Tsirelson's bound for a Bell operator with 5 + 4 observables

Hermitian operators Aᵢ on one system and Bⱼ on another all square to 1. Let E₀ be the least mean of H over all such operators and all states. Does the bound for numbers ±1 still hold?
  (a) H = A₁(B₁ + B₂) + A₂(B₁ − B₂ + B₃ + B₄) + A₃(B₁ − B₂ − B₃ + B₄) + A₄(B₁ + B₂ − B₄) + A₅(B₂ + B₃)
  (b) H = A₁(B₁ + 2B₂) + A₂(2B₁ + B₂ − B₃ − B₄) + A₃(2B₁ + 2B₂ − 2B₃ + 2B₄) + A₄(2B₁ − B₂ − 2B₄) + A₅(2B₂ + B₃)
  (c) H = A₁(B₁ + B₂) + A₂(B₁ − B₂ − B₃ + B₄) + A₃(B₁ + B₂ − 2B₃ − B₄) + A₄(B₁ − B₂ + 2B₄) + A₅(B₂ + B₃)

Bounds are rounded outwards (lower ones down, upper ones up). Percentages come from the rounded numbers as printed.

(a) Write H = Σ AᵢCᵢ. With numbers ±1, the best A's give −Σ|Cᵢ|, and B₁ = 1 loses nothing. The signs of the B's give Σ|Cᵢ| = 7 for ++++, 9 for +++−, 5 for ++−+, 7 for ++−−, 7 for +−++, 3 for +−+−, 9 for +−−+, 5 for +−−−. So classically H ≥ −9.

For operators, with braces for anticommutators,
  C₁² = 2 + {B₁, B₂}
  C₂² = 4 − {B₁, B₂} + {B₁, B₃} + {B₁, B₄} − {B₂, B₃} − {B₂, B₄} + {B₃, B₄}
  C₃² = 4 − {B₁, B₂} − {B₁, B₃} + {B₁, B₄} + {B₂, B₃} − {B₂, B₄} − {B₃, B₄}
  C₄² = 3 + {B₁, B₂} − {B₁, B₄} − {B₂, B₄}
  C₅² = 2 + {B₂, B₃}
Weights are chosen roughly in proportion to 1/√⟨Cᵢ²⟩ at a numerical minimum of ⟨H⟩. The anticommutators cancel or fit into squares: W = 6C₁² + 4C₂² + 3C₃² + 4C₄² + 4C₅² = 60 + 3{B₁, B₂} + {B₁, B₃} + 3{B₁, B₄} + 3{B₂, B₃} − 11{B₂, B₄} + {B₃, B₄} = 89 − [(1/2)(2B₁ − 3B₂ − B₃ − 3B₄)² + (1/10)(−9B₂ + 5B₃ − 5B₄)² + 2(B₂ + B₄)² + (2/5)B₂²] ≤ 89. As ⟨AᵢCᵢ⟩² ≤ ⟨Cᵢ²⟩, Cauchy–Schwarz gives ⟨H⟩² ≤ (1/6 + 1/4 + 1/3 + 1/4 + 1/4)·89 = 445/4, and E₀ ≥ −√445/2 ≥ −10.5476.

In a singlet, spin components along unit vectors a and b have the mean product −a·b, so an Aᵢ along Cᵢ gives minus its length. With Pauli matrices Z and X, take B₁ = Z, B₂ = X, B₃ = (3/5)Z + (4/5)X, B₄ = (5/13)Z − (12/13)X. Then
  C₁ = Z + X, of length √2
  C₂ = (129/65)Z − (73/65)X, of length √130/5
  C₃ = (51/65)Z − (177/65)X, of length 3√3770/65
  C₄ = (8/13)Z + (25/13)X, of length √689/13
  C₅ = (3/5)Z + (9/5)X, of length 3√10/5
and ⟨H⟩ ≤ −10.4449, which breaks the classical bound.

Hence −10.5476 ≤ E₀ ≤ −10.4449, a gap of 7.1% of the trial state's violation of the classical bound (10.4449 − 9 = 1.4449).

(b) The signs of the B's give Σ|Cᵢ| = 12 for ++++, 12 for +++−, 16 for ++−+, 16 for ++−−, 4 for +−++, 12 for +−+−, 10 for +−−+, 12 for +−−−. So classically H ≥ −16.

For operators,
  C₁² = 5 + 2{B₁, B₂}
  C₂² = 7 + 2{B₁, B₂} − 2{B₁, B₃} − 2{B₁, B₄} − {B₂, B₃} − {B₂, B₄} + {B₃, B₄}
  C₃² = 16 + 4{B₁, B₂} − 4{B₁, B₃} + 4{B₁, B₄} − 4{B₂, B₃} + 4{B₂, B₄} − 4{B₃, B₄}
  C₄² = 9 − 2{B₁, B₂} − 4{B₁, B₄} + 2{B₂, B₄}
  C₅² = 5 + 2{B₂, B₃}
Then W = 2C₁² + 2C₂² + C₃² + 2C₄² + 4C₅² = 78 + 8{B₁, B₂} − 8{B₁, B₃} − 8{B₁, B₄} + 2{B₂, B₃} + 6{B₂, B₄} − 2{B₃, B₄} = 112 − [4(2B₁ − B₂ + B₃ + B₄)² + 2(B₂ + B₃ − B₄)²] ≤ 112. So ⟨H⟩² ≤ (1/2 + 1/2 + 1 + 1/2 + 1/4)·112 = 308, and E₀ ≥ −2√77 ≥ −17.5500.

Take B₁ = Z, B₂ = (3/5)Z + (4/5)X, B₃ = −Z, B₄ = X. Then
  C₁ = (11/5)Z + (8/5)X, of length √185/5
  C₂ = (18/5)Z − (1/5)X, of length √13
  C₃ = (26/5)Z + (18/5)X, of length 2√10
  C₄ = (7/5)Z − (14/5)X, of length 7√5/5
  C₅ = (1/5)Z + (8/5)X, of length √65/5
and ⟨H⟩ ≤ −17.3933, which breaks the classical bound.

Hence −17.5500 ≤ E₀ ≤ −17.3933, a gap of 11% of the trial state's violation of the classical bound (17.3933 − 16 = 1.3933).

(c) The signs of the B's give Σ|Cᵢ| = 7 for ++++, 9 for +++−, 9 for ++−+, 9 for ++−−, 9 for +−++, 1 for +−+−, 11 for +−−+, 7 for +−−−. So classically H ≥ −11.

For operators,
  C₁² = 2 + {B₁, B₂}
  C₂² = 4 − {B₁, B₂} − {B₁, B₃} + {B₁, B₄} + {B₂, B₃} − {B₂, B₄} − {B₃, B₄}
  C₃² = 7 + {B₁, B₂} − 2{B₁, B₃} − {B₁, B₄} − 2{B₂, B₃} − {B₂, B₄} + 2{B₃, B₄}
  C₄² = 6 − {B₁, B₂} + 2{B₁, B₄} − 2{B₂, B₄}
  C₅² = 2 + {B₂, B₃}
Then W = 5C₁² + 2C₂² + 2C₃² + 2C₄² + 4C₅² = 52 + 3{B₁, B₂} − 6{B₁, B₃} + 4{B₁, B₄} + 2{B₂, B₃} − 8{B₂, B₄} + 2{B₃, B₄} = 82 − [(2/3)(3B₁ − B₂ + 3B₃ − B₄)² + (B₁ − B₂ − 2B₄)² + (16/3)(B₂ + B₄)²] ≤ 82. So ⟨H⟩² ≤ (1/5 + 1/2 + 1/2 + 1/2 + 1/4)·82 = 1599/10, and E₀ ≥ −12.6452.

Take B₁ = Z, B₂ = −(1/2)Z − (√3/2)X, B₃ = −Z, B₄ = (1/2)Z + (√3/2)X. Then
  C₁ = (1/2)Z − (√3/2)X, of length 1
  C₂ = 3Z + √3 X, of length 2√3
  C₃ = 2Z − √3 X, of length √7
  C₄ = (5/2)Z + (3√3/2)X, of length √13
  C₅ = −(3/2)Z − (√3/2)X, of length √3
and ⟨H⟩ = −1 − 3√3 − √7 − √13 ≤ −12.4474, which breaks the classical bound.

Hence −12.6452 ≤ E₀ ≤ −12.4474, a gap of 14% of the trial state's violation of the classical bound (12.4474 − 11 = 1.4474).